Pairing of 27 active spin-½ fermions in an evenly spaced ladder of 10-fold levels: quasi-spin bounds

The model keeps five levels at ε = 0, 1, 2, 3, 4 (in model units), with room for 5, 5, 5, 5, 5 time-reversed pairs. Of the 27 spin-½ fermions, one in level 1 stays unpaired (seniority 1), and its fixed energy 0 is left out. With p_j pairs in level j, and S₊ = Σ S_j₊ creating a pair in any state,
H = 2 p₂ + 4 p₃ + 6 p₄ + 8 p₅ − G S₊S₋, G = 0.15.
Bound the lowest energy E in this sector.

Bounds are rounded outwards (lower ones down, upper ones up), and the terms that go into them to the safe side. Gaps come from the printed numbers, unless stated otherwise.

Blocking leaves Ω = 4, 5, 5, 5, 5 places for 13 pairs. The levels are quasi-spins 2, 5/2, 5/2, 5/2, 5/2, with S_j₊S_j₋ = p_j(Ω_j − p_j + 1). The Fermi sea p = (4, 5, 4, 0, 0) gives E ≤ 26 − 0.15·(4·1 + 5·1 + 4·2) = 23.45. The total quasi-spin is ≤ 12, so its Casimir gives S₊S₋ ≤ 13·12 = 156 and E ≥ 26 − 0.15·156 = 2.6. The state φ that attains 156 fills each level to 13/24, and has energy (13/24)·100 − 23.4 ≤ 30.77.

Pair vibrations (RPA). Close the lowest three levels, with 14 pairs and energy 30. Let b = S_j₋/√Ω_j above and S_j₊/√Ω_j below. Then b†b is at most the number of excitations and [b, b†] ≤ 1, so Bogoliubov's sum of squares for true bosons, if stable, still bounds H from below. Give the bosons the coupling 0.07, and bound the other 0.08 of G by the Casimir. The modes solve
4/z + 5/(z − 2) + 5/(z − 4) + 5/(6 − z) + 5/(8 − z) = 1/0.07.
At z = 4.888 the left side is at most 0.8184 + 1.7314 + 5.6307 + 4.4965 + 1.6067 < 1/0.07, so this chemical potential is stable, and the roots below that are ≤ 0.237, 2.373 and 4.888. Their shifts from the closed levels give the zero-point energy, and the missing pair counts at the chemical potential, so E ≥ 30 − 4.888 − (0.237 − 0) − (2.373 − 2) − (4.888 − 4) − 0.08·156 ≥ 11.13.

Cauchy–Schwarz. Here the hole ordering S₊S₋ = S₋S₊ + 2 does better. With weights w = 0.1, 0.19, 0.24, 0.26, 0.21 of sum 1, S₋S₊ ≤ Σ S_j₋S_j₊/w_j, so H ≥ Σ f_j(p_j) − 0.3 with convex f_j:
f₁ = −(0.15/0.1)(p + 1)(4 − p), increments −3.00, 0, 3.00, 6.00
f₂ = 2 p − (0.15/0.19)(p + 1)(5 − p), increments −0.37, 1.21, 2.79, 4.37, 5.95
f₃ = 4 p − (0.15/0.24)(p + 1)(5 − p), increments 2.13, 3.38, 4.63, 5.88, 7.13
f₄ = 6 p − (0.15/0.26)(p + 1)(5 − p), increments 4.27, 5.42, 6.58, 7.73, 8.88
f₅ = 8 p − (0.15/0.21)(p + 1)(5 − p), increments 5.86, 7.29, 8.71, 10.14, 11.57
The 13 smallest increments end at 5.86 (next: 5.88) and give p = (3, 4, 3, 2, 1), so E ≥ −6 + 4.052 + 7 + 6.807 + 2.285 − 0.3 ≥ 13.84.

Two-level pieces. Write H as a sum of four pieces, each with one step of the spectrum and a share of G, so that E is at least the sum of their minima. With q pairs above level k, a piece is tridiagonal in q, for two quasi-spins that Perron–Frobenius makes maximal.
k | piece | quasi-spins | q | lowest ≥
1 | 2 q − 0.0015 S₊S₋ | 2, 10 | 9 to 13 | 17.831
2 | 2 q − 0.0555 S₊S₋ | 9/2, 15/2 | 4 to 13 | 3.706
3 | 2 q − 0.069 S₊S₋ | 7, 5 | 0 to 10 | −3.623
4 | 2 q − 0.024 S₊S₋ | 19/2, 5/2 | 0 to 5 | −2.331
Piece 1 has diagonal (17.832, 19.826, 21.826, 23.832, 25.844) and off-diagonal −0.0015·(√440, √660, √648, √416). Shifted by −17.831, its pivots are 0.00100, 1.01, 3.99, 6.00, 8.0 > 0.
Piece 4 has diagonal (−2.184, −0.424, 1.432, 3.384, 5.432, 7.576) and off-diagonal −0.024·(√455, √768, √891, √800, √495). Shifted by 2.331, its pivots are 0.147, 0.124, 0.200, 3.14, 7.62, 9.9 > 0.
Summing all four, E ≥ 15.58.

Barta. No off-diagonal element of H is positive, so E is at least the least local energy Hψ/ψ of any ψ > 0. With the amplitude Π x_j^p_j on each placement of the 13 pairs, Hψ/ψ = Σ 2ε_j p_j − G[13 + (Σ p_j/x_j)(Σ (Ω_j − p_j) x_j)]. For x = 1, 0.807, 0.559, 0.266, 0.224, the five lowest of the 655 fillings p and the highest are
(4, 5, 4, 0, 0): 26 − 0.15·(13 + 17.352·3.009) ≥ 16.21
(4, 5, 0, 4, 0): 34 − 0.15·(13 + 25.234·4.181) ≥ 16.22
(0, 0, 3, 5, 5): 82 − 0.15·(13 + 46.486·9.153) ≥ 16.22
(3, 0, 0, 5, 5): 70 − 0.15·(13 + 44.119·7.83) ≥ 16.23
(1, 0, 2, 5, 5): 78 − 0.15·(13 + 45.697·8.712) ≥ 16.33
(0, 4, 5, 0, 4): 60 − 0.15·(13 + 31.759·6.361) ≥ 27.74
So E ≥ 16.21.

The projected BCS state (S₁₊ + 0.66 S₂₊ + 0.36 S₃₊ + 0.17 S₄₊ + 0.1 S₅₊)¹³|blocked⟩/13! has a squared norm of about 0.000444, the t¹³ coefficient of (1 + t)⁴ (1 + 0.4356 t)⁵ (1 + 0.1296 t)⁵ (1 + 0.0289 t)⁵ (1 + 0.01 t)⁵. It has ⟨p⟩ ≈ 3.74, 4.30, 3.16, 1.28, 0.512 and, from unrounded values, Σ 2ε_j⟨p_j⟩ ≤ 33.0341 and ⟨S₊S₋⟩ ≥ 93.1367, so E ≤ 33.0341 − 0.15·93.1367 ≤ 19.064. Barta's least and greatest local energies Hψ/ψ for a converged ψ > 0 (655 components, 30 ms) give 19.027 ≤ E ≤ 19.028, with ⟨p⟩ ≈ 3.74, 4.30, 3.14, 1.29, 0.525. That upper bound is a gain of 4.422 on the sea, of which this projected state misses 0.81%.

The column G = 0.15 gives the gap from each lower bound above to 19.028, as a share of that gain. The other two use their own gains, and retuned, unrounded bounds.
method | G = 0.0375 | G = 0.15 | G = 0.6 | time
Casimir | 4443% | 372% | 43% | <1 ms
bosons | 87% | 179% | 28% | 0.1 s
Cauchy–Schwarz | 1050% | 117% | 42% | 50 ms
two-level pieces | 459% | 78% | 3.3% | 0.1 s
Barta | 434% | 64% | 2.9% | 40 ms